The critical coupling of a finite-range well in two dimensions

A particle in two dimensions has H = p² − λv, with ħ = 1, v = r²(1 − r) for r < 1 and v = 0 beyond. Enclose the coupling λ₁ above which it has a negative level with angular momentum ℓ = 1.

Bounds are rounded outwards (lower ones down, upper ones up), and β is rounded up. Gaps and percentages come from the rounded numbers as printed.

Writing ψ = re^(iθ)f(r) makes f a radial function in 4 dimensions, with ∇²f = f″ + 3f′/r and weight r³. At zero energy f ∝ 1/r² outside, so f′(1) = −2f(1). Let G invert f ↦ −∇²f; here Grⁿ = ((n + 4)/2 − rⁿ⁺²)/((n + 2)(n + 4)). Then 1/λ₁ is the top eigenvalue of the positive Birman–Schwinger operator K = Gv. The trace of K is (Gv)(0) = 1/8 − 1/10 = 1/40, so λ₁ ≥ 40.

For f > 0 and g = Kf, −∇²g = vf, so Barta's inequality and the Rayleigh quotient of g give inf f/g ≤ λ₁ ≤ ∫vfg/∫vg². Integrals use ∫rⁿ = 1/(n + 4) with the weight.

With f = 1, vf = r² − r³ and g = (1/840)h, where h = 21 − 35r⁴ + 24r⁵.
  (21 − 35r⁴ + 24r⁵)(f/g − 40) = 1400r⁴ − 960r⁵ = r⁴(1400 − 960r) ≥ 0
  ∫vfh = 7/2 − 3 − 7/2 + 59/11 − 2 = 4/11
  ∫vh² = 147/2 − 63 − 147 + 2478/11 − 84 + 175/2 − 581/3 + 141 − 576/17 = 3211/561
So λ₁ ≥ 40 and λ₁ ≤ 840·(4/11)/(3211/561) = 171360/3211 < 53.37.

By the trace, K's other eigenvalues are at most 1/40 − 3211/171360 ≤ 0.0063 = β. This f has ∫vf² = 1/6 − 1/7 = 1/42, and Temple's inequality for K gives λ₁ ≥ (∫vfg − β∫vf²)/(∫vg² − β∫vfg) = (1/2310 − 0.0063·(1/42))/(3211/395841600 − 0.0063·(1/2310)) > 52.53.

So 52.53 ≤ λ₁ ≤ 53.37, a gap of 1.6% of λ₁ itself. Numerically (uncertified) λ₁ ≈ 53.134. On the same scale the lower bounds 40.00, 40.00 and 52.53 miss it by 25%, 25% and 1.1%, and the upper by 0.44%.